12 repelling beads joined by 14 springs

Classical beads a to l move in a plane. Each of the springs ab, al, bc, bk, cd, de, ef, eh, fg, fi, gh, ij, jk, kl has the energy r²/2, and each of the 66 pairs of beads adds 1/r, r being their distance. Springs can cross. Enclose the lowest energy E₀.

Bounds are rounded outwards (lower ones down, upper ones up), the best c down, and energies in other dimensions up. Gaps come from the printed bounds.

For any w > 0, 1/r ≥ m(w) − wr²/2 with m = (3/2)w^(1/3), and equality at w = 1/r³. Giving each pair a weight w leaves Σ m(w) plus a quadratic form in the positions, with the matrix Ω = L − L(w), where L is the springs' graph Laplacian and L(w) that of the weights. So Ω ⪰ 0 proves E₀ ≥ Σ m(w).

Equal weights. The degrees are 2, 3, 2, 2, 3, 3, 2, 2, 2, 2, 3, 2, and det(λ − L) = λ(λ − 1)(λ − 2)²(λ − 3)²(λ − 5)(λ² − 4λ + 1)(λ³ − 8λ² + 17λ − 8). Its lowest nonzero root, 0.2679, must cover the eigenvalue 12w of L(w), so w = 0.02232 (rounded down) and E₀ ≥ 27.87.

Paths. There are 14, 16, 16, 12, 6, 2 pairs at graph distances D = 1, 2, 3, 4, 5, 6. Try w = c/D³. By Cauchy–Schwarz a pair's r² is at most D times the sum of r² along a shortest path, so it loads each spring there by c/D², shared equally among such paths. The loads, divided by c, are
bc de fi jk: 1 + 3/4 + 5/9 + 5/16 + 3/25 + 1/36 = 2.7658
cd ij: 1 + 2/4 + 5/9 + 6/16 + 3/25 + 1/36 = 2.5783
bk ef: 1 + 3/4 + 4/9 + 3/16 + (4/3)/25 + (1/2)/36 = 2.4492
ab eh fg kl: 1 + 2/4 + 2/9 + 2/16 + 2/25 + 1/36 = 1.955
al gh: 1 + 1/4 + 1/9 + 1/16 + (2/3)/25 + (1/2)/36 = 1.4642
Loads up to 1 keep Ω ⪰ 0, so c ≈ 0.3616. The unrounded c gives m ≈ 1.0686, 0.5343, 0.3562, 0.2672, 0.2137, 0.1781 and E₀ ≥ 34.05. Testing Ω directly allows c = 0.4499, for 36.62.

Free weights. E is convex in the Gram matrix of the beads, so its minimum in 11 dimensions is easy to find, and its unrounded distances give the best w, here rounded down.
pairs | D | r | w | m
ab eh fg kl | 1 | 1.270 | 0.488 | 1.1809
al gh | 1 | 1.121 | 0.709 | 1.3375
bc de fi jk | 1 | 1.492 | 0.301 | 1.0053
bk ef | 1 | 1.401 | 0.363 | 1.0700
cd ij | 1 | 1.422 | 0.347 | 1.0541
ac dh gi jl | 2 | 2.690 | 0.0513 | 0.5574
ak bl eg fh | 2 | 1.784 | 0.175 | 0.8390
bd ce fj ik | 2 | 2.796 | 0.0457 | 0.5363
bj ck df ei | 2 | 2.539 | 0.0611 | 0.5908
ad ch gj il | 3 | 4.052 | 0.015 | 0.3699
aj cl dg hi | 3 | 3.257 | 0.0289 | 0.4603
be fk | 3 | 3.933 | 0.0164 | 0.3811
bi cf dk ej | 3 | 3.469 | 0.0239 | 0.4321
cj di | 3 | 3.011 | 0.0366 | 0.4980
ae bh fl gk | 4 | 5.198 | 0.00712 | 0.2886
ai cg dl hj | 4 | 4.449 | 0.0113 | 0.3366
bf ek | 4 | 4.175 | 0.0137 | 0.3589
ci dj | 4 | 3.330 | 0.027 | 0.4500
af bg el hk | 5 | 5.346 | 0.00654 | 0.2805
ah gl | 5 | 6.458 | 0.00371 | 0.2322
ag hl | 6 | 6.555 | 0.00355 | 0.2288
Ω has the diagonal 0.501, 1.499, 1.051, 1.051, 1.499, 1.499, 0.501, 0.501, 1.051, 1.051, 1.499, 0.501, and exact elimination finds only the positive pivots 0.501, 0.975, 0.617, 0.436, 0.551, 1.02, 0.299, 0.03, 0.154, 0.03, 0.02. So E₀ ≥ 38.732. Weights of 14 digits (0.01 s) give 38.754279, and with the best of 150 descents in 2D,
38.754279 ≤ E₀ ≤ 38.754280.

Relative to the upper bound, the gap is 28% with equal weights, 12% with paths, 5.5% with the best c and under 0.0001% with free weights. The relaxed optimum spans 2 dimensions (numerically), with Σx² = 59.2, 12.3 along its principal axes. In 1D the best found is 52.072.